The vertical doublet–quartet gap of BeN, by partitioning

BeN has a bond of 1.61 Å, with z pointing from Be to N. Ĥ is the Coulomb Hamiltonian of 7 electrons (4 more are frozen) in 8 orbitals: 3σ² 4σ² 1π² 5σ¹ of Hartree–Fock (ROHF) in cc-pVTZ, and the 3 virtual combinations closest to the ANO-RCC-MB space. Its rounded integrals define a finite-basis problem, not the continuum one. Energies are in mEh, with totals counted from E(ROHF) = −69.006 Eh. The spin-averaged Fock levels are 3σ −969 (81% on N), 4σ −463 (91% on N), 1π −174 (92% on N), 5σ −131 (98% on Be), 2π 163 (92% on Be) and 6σ 429 (74% on Be). Percentages are uncertified weights of orbitals on atoms and, below, of vectors in excitations i → a of the ROHF determinant (only the largest are listed). The active orbitals are then relaxed to minimize the mean energy of the two states below (CASSCF), and keep their names.

Bound G = E(quartet) − E(doublet) between the lowest states of each spin in these orbitals (labels in C₂v), from growing sets of perturbatively selected configurations. Bounds are rounded outwards. Widths are taken from the printed bounds; other table entries, intermediate steps and diagnostics use unrounded values.

As an exception, the bounds on G come from the printed bounds on the two energies. The Ritz bound U is rounded up.

Each set starts from the heaviest configuration in its spin's lowest state, as found by an untimed diagonalization. The kept configurations give a Ritz bound U, with residual r. Replacing Ĥ's block among the others by anything smaller gives a lower bound, as a small Schur complement. Two choices are a flat floor q, and a scaled diagonal U + κ(D − U), with D each configuration's mean energy. The best q and κ are found from that whole block, and proved by Cholesky factorizations. For small r, the scaled bound is usually about U − e₂/κ, where e₂ = Σr²/(D − U) is the second-order correction.

The doublet (560 ²A₂ states) starts from ROHF's occupations. Its largest second-order terms are 19.0 (4σ 1π → 2π 6σ), 7.91 (4σ² → 6σ²) and 7.83 (3σ 4σ → 1π 2π). 
kept | ms | U | ‖r‖ | q | flat bound | e₂ | κ | scaled bound | state that limits κ
2 | 100 | 9.7 | 305 | 278 | −189.0 | 56.2 | 0.57 | −80.1 | 78% 4σ → 5σ
7 | 100 | 0.8 | 268 | 279 | −165.3 | 43.5 | 0.58 | −69.7 | 78% 4σ → 5σ
19 | 94 | −17.1 | 201 | 279 | −119.5 | 24.1 | 0.59 | −56.5 | 77% 4σ → 5σ
49 | 97 | −32.0 | 131 | 613 | −58.6 | 8.25 | 0.70 | −44.1 | 44% 4σ 1π → 5σ 2π
117 | 110 | −39.65 | 44.0 | 783 | −42.18 | 0.682 | 0.76 | −40.58 | 43% 4σ 5σ → 1π 2π
253 | 200 | −40.20 | 18.6 | 1214 | −40.50 | 0.111 | 0.79 | −40.36 | 58% 3σ 5σ → 1π 2π
With 117 kept, the scaled bound is 0.26 under the uncertified −40.321, and the flat one 1.9.

The quartet (352 ⁴A₂ states) starts from ROHF's occupations. Its largest second-order terms are 20.0 (4σ 1π → 2π 6σ), 8.56 (3σ 4σ → 1π 2π) and 8.03 (4σ² → 6σ²). With a residual norm of 306.17 and q = 171, the flat bound is 86.21 − √(84.79² + 306.17²) ≈ −231.5.
kept | ms | U | ‖r‖ | q | flat bound | e₂ | κ | scaled bound | state that limits κ
1 | 42 | 1.5 | 306 | 171 | −231.5 | 59.6 | 0.44 | −114.1 | 80% 4σ → 5σ
5 | 38 | −7.5 | 270 | 171 | −206.4 | 46.1 | 0.46 | −97.5 | 80% 4σ → 5σ
14 | 37 | −25.4 | 202 | 171 | −153.4 | 25.5 | 0.48 | −75.5 | 78% 4σ → 5σ
35 | 40 | −41.0 | 130 | 209 | −99.6 | 8.39 | 0.59 | −55.4 | 75% 4σ → 5σ
79 | 44 | −48.6 | 44.3 | 614 | −52.0 | 0.728 | 0.74 | −49.7 | 58% 3σ → 5σ
159 | 67 | −49.23 | 19.8 | 1348 | −49.53 | 0.125 | 0.82 | −49.39 | 19% 4σ² 5σ → 1π 2π 6σ
With 79 kept, the scaled bound is 0.35 under the uncertified −49.354, and the flat one 2.6. Ignoring the signs outside the kept 79, as Gershgorin's discs do, would cut κ from 0.74 to 0.39.

Factorizations show that no other symmetry of either spin in this space falls below its bound. Row by row, with the better lower bound, G lies in [−123.8, 81.6], [−98.3, 62.2], [−58.4, 31.1], [−23.4, 3.1], [−10.05, −8.02] and [−9.19, −8.87]. The last is [−0.2501, −0.2413] eV, with a width of 3.5% of the uncertified |G| = 9.033 mEh. In this space the quartet is lower, as row 5 is the first to show.

Varying Be–N, with new orbitals and about 45% kept:
Be–N | doublet | energy | quartet | energy | G
1.40 Å | ²B₁, 57% 4σ → 1π | [−21.02, −20.28] | ⁴A₂, 97% ROHF's occupations | [−22.56, −22.32] | [−2.28, −1.30]
1.61 Å | ²A₂, 97% ROHF's occupations | [−40.36, −40.20] | ⁴A₂, 97% ROHF's occupations | [−49.39, −49.23] | [−9.19, −8.87]
1.90 Å | ²A₂, 96% ROHF's occupations | [−22.96, −22.77] | ⁴A₂, 96% ROHF's occupations | [−32.83, −32.62] | [−10.06, −9.66]

So G falls at each step from 1.40 Å to 1.90 Å.